The best order of 4 unequal screened charges in a linear harmonic trap

4 classical particles move on the x axis: 1 of kind A (charge q = 2, trap energy 1.5x²), 1 of kind B (charge q = 3, trap energy x²), 1 of kind C (charge q = 3, trap energy 1.5x²) and 1 of kind D (charge q = 4, trap energy 1.5x²). A pair at distance r adds qq′ exp(−r)/r. Find the order in the ground state, and enclose its energy E₀.

Bounds, including the cost of other orders, are rounded outwards (lower ones down, upper ones up), and the closest rival's energy down and its slack up. Percentages come from the printed bounds.

Clusters first. Write each trap energy as kx²/2. The k total 11, so Lagrange's identity bounds the trap energy below by Σ_pairs kk′r²/22, and each pair can be minimized alone.
pair | number | energy | best r | minimum
AB | 1 | (3/11)r² + 6 exp(−r)/r | 1.742 | 1.4309
AC | 1 | (9/22)r² + 6 exp(−r)/r | 1.575 | 1.8034
AD | 1 | (9/22)r² + 8 exp(−r)/r | 1.692 | 2.0419
BC | 1 | (3/11)r² + 9 exp(−r)/r | 1.919 | 1.6926
BD | 1 | (3/11)r² + 12 exp(−r)/r | 2.051 | 1.8997
CD | 1 | (9/22)r² + 12 exp(−r)/r | 1.866 | 2.4196
So E₀ ≥ 11.28. The sum of a triple's three such pair energies has the minimum (certified as below) BAC 5.751 (×1), BAD 6.199 (×1), CAD 7.402 (×1), BCD 7.302 (×1). Each pair lies in 2 triples, and dividing the total by 2 gives E₀ ≥ 13.32.

In a fixed order each pair energy is convex in x′ − x, so it lies above its tangent at trial positions, a constant force qq′ e⁻ʳ(1 + r)/r². The particles then decouple. With G the net force on one from the others, minimizing kx²/2 − Gx gives E ≥ E_trial − Σ (kx − G)²/(2k) for that whole order. Take BCAD at −1.9, −0.6, 0.4, 1.6. For each later particle, a row gives the distance, the pair energy and the force on that particle.
B₁ | 1.3, 1.8868, 3.338 | 2.3, 0.2615, 0.375 | 3.5, 0.1035, 0.133
C₂ | 1, 2.2073, 4.415 | 2.2, 0.6044, 0.879
A₃ | 1.2, 2.008, 3.681
particle | G | kx | slack
B₁ | −3.846 | −3.8 | 0.00053
C₂ | −1.956 | −1.8 | 0.0041
A₃ | 1.109 | 1.2 | 0.0014
D₄ | 4.693 | 4.8 | 0.0019
The rows' pair energies sum to 2.2518 + 2.8117 + 2.008, and the trap adds 8.2300. The minimum for BCAD is therefore in [15.2935, 15.3015].

trial for BCAD | lower | upper | gap/E₀
equal spacing 1.2 from −2, matched to the equilibrium | 13.2 | 15.6 | 16%
equilibrium rounded to 0.1 | 15.2935 | 15.3015 | 0.052%
equilibrium rounded to 0.01 | 15.2928 | 15.2945 | 0.011%
equilibrium rounded to 0.001 | 15.2941194 | 15.2941275 | 5.3×10⁻⁵%
Measured from the final upper bound, the cluster bounds leave 26% and 13%.

The closest rival, BACD, taken at −1.9, −0.7, 0.3, 1.6, has the unbalanced forces 0.247, −0.054, −0.277, 0.284, so it can't go below its energy less its slack, 15.454 − 0.042 = 15.412. Certifying all 12 orders (up to reflection) at their equilibria, in interval arithmetic, took under 0.01 s.
rank | order | spacings | E, at least
1 | BCAD | 1.30, 1.00, 1.20 | 15.2941263
2 | BACD | 1.18, 0.99, 1.32 | 15.447
3 | BDAC | 1.39, 1.09, 1.08 | 15.960
4 | BADC | 1.17, 1.09, 1.29 | 16.167
5 | CBAD | 1.17, 0.98, 1.19 | 16.76
6 | CABD | 1.07, 0.98, 1.29 | 16.84
7 | ACDB | 1.03, 1.22, 1.38 | 16.91
8 | ADCB | 1.12, 1.22, 1.29 | 16.96
9 | ABCD | 1.00, 1.10, 1.30 | 17.72
10 | ACBD | 1.02, 1.10, 1.28 | 17.81
11 | ABDC | 0.99, 1.20, 1.27 | 18.53
12 | ADBC | 1.11, 1.20, 1.15 | 18.53
The first equilibrium's energy is at most 15.2941264. So 15.2941263 ≤ E₀ ≤ 15.2941264, and the ground state is BCAD. Any inequivalent order costs at least 0.15 more, about 0.98% of E₀.